Particular solutions in a notched octagon

The vertices are A(0, 0), B(2, 0), C(6, 1), D(7, 4), E(4, 2), F(3, 6), G(2, 6) and H(1, 4), anticlockwise. Enclose the lowest eigenvalues of the continuum −∇² with hard walls.

Bounds are rounded outwards (lower ones down, upper ones up), and the relative error ε is rounded up.

In polar coordinates about a corner, with θ = 0 on the next side and continuous across the polygon, write [ν] = J_ν(1.15r) sin νθ. If ν is a multiple of 180°/angle, this vanishes on both adjacent sides. The sum u of the terms below solves −∇²u = 1.15²u exactly, and is fitted to be small on the walls. Every fit starts from an accurate finite-element estimate of the level.

corner | angle | terms | r, θ at (2.5, 2) | value there
A | 75.96° | −3.71[2.370] | 3.202, 38.7° | −1.7034
B | 165.96° | −1.18[1.085] + 1.29[2.169] − 1.45[3.254] | 2.062, 61.9° | −0.1493
C | 122.47° | −1.27[1.470] − 0.17[2.939] | 3.640, 92.5° | −0.0150
D | 37.87° | 0.7[4.752] | 4.924, −9.7° | −0.1836
E | 289.65° | 0.78[0.621] + 0.94[1.243] + 0.07[1.864] − 0.06[2.486] − 1.77[3.107] | 1.500, 76.0° | 0.9653
F | 104.04° | −0.73[1.730] | 4.031, 82.9° | −0.0242
G | 116.57° | −1.78[1.544] + 1.68[3.088] | 4.031, 33.7° | 0.7256
H | 167.47° | 1.64[1.075] + 2.09[2.150] − 1.12[3.224] | 2.500, 50.9° | 1.3847

side | u at its midpoint, corner by corner | proved bound on its size along the side
AB | 0.032 + 0.060 + 0.125 − 0.017 − 0.181 = 0.019 | 0.028
BC | −0.325 + 0.224 + 0.168 + 0.026 + 0.384 − 0.488 = −0.011 | 0.052
CD | 0.628 − 0.258 − 0.574 − 0.152 + 0.477 − 0.127 = −0.006 | 0.035
DE | 1.046 − 0.305 − 0.530 + 0.055 − 0.077 − 0.201 = −0.012 | 0.022
EF | 0.5089 + 0.4683 + 0.0062 − 0.0396 − 1.0052 + 0.0725 = 0.0111 | 0.019
FG | 0.379 − 0.174 + 0.242 + 0.254 − 0.297 − 0.381 = 0.023 | 0.025
GH | 0.050 + 0.746 + 0.253 + 0.127 − 0.891 − 0.275 = 0.010 | 0.025
HA | −0.989 + 0.217 − 0.113 + 0.535 + 0.142 + 0.245 = 0.037 | 0.044

On the disc of radius 1.45 about (2.5, 2), the angular mean of u is 1.000 J₀(1.15r), whose square integrates to 1.000²π×1.45²(J₀² + J₁²), with J₀ = 0.417 and J₁ = 0.576 at the rim. So ‖u‖ ≥ 1.82. Then ε = (wall maximum)√area/‖u‖ ≤ 0.052√21.5/1.82 ≤ 0.14, and Moler–Payne puts a level between 1.15²/(1 ± ε), in [1.16, 1.54]. It is λ₁, since finite elements prove λ₂ ≥ 2.57. Longer sums, with the wavenumber refitted, give:

terms | relative error ε | lower | upper | time
24 | 0.031 | 1.311 | 1.396 | 0.6 s
32 | 0.0062 | 1.344 | 1.362 | 0.8 s
40 | 0.0012 | 1.3513 | 1.3546 | 0.9 s
48 | 0.00036 | 1.35248 | 1.35347 | 1.1 s

With one corner left out and all 40 terms placed at the others, ε is useless without E (ν = 0.621), 0.029 without B (ν = 1.085), 0.024 without H (ν = 1.075), 0.0031 without G (ν = 1.544), 0.0029 without C (ν = 1.470), 0.0020 without F (ν = 1.730), 0.0017 without A (ν = 2.370) and 0.0012 without D (ν = 4.752).

Higher levels are enclosed in the same way, and numbered by finite-element bounds on their neighbours.

level | the one before ≤ | the next ≥ | ε, 48 terms | enclosure
2 | 1.36 | 3.46 | 0.0010 | 2.6019 to 2.6072
3 | 2.61 | 4.18 | 0.0015 | 3.553 to 3.564
4 | 3.56 | 4.51 | 0.0015 | 4.251 to 4.265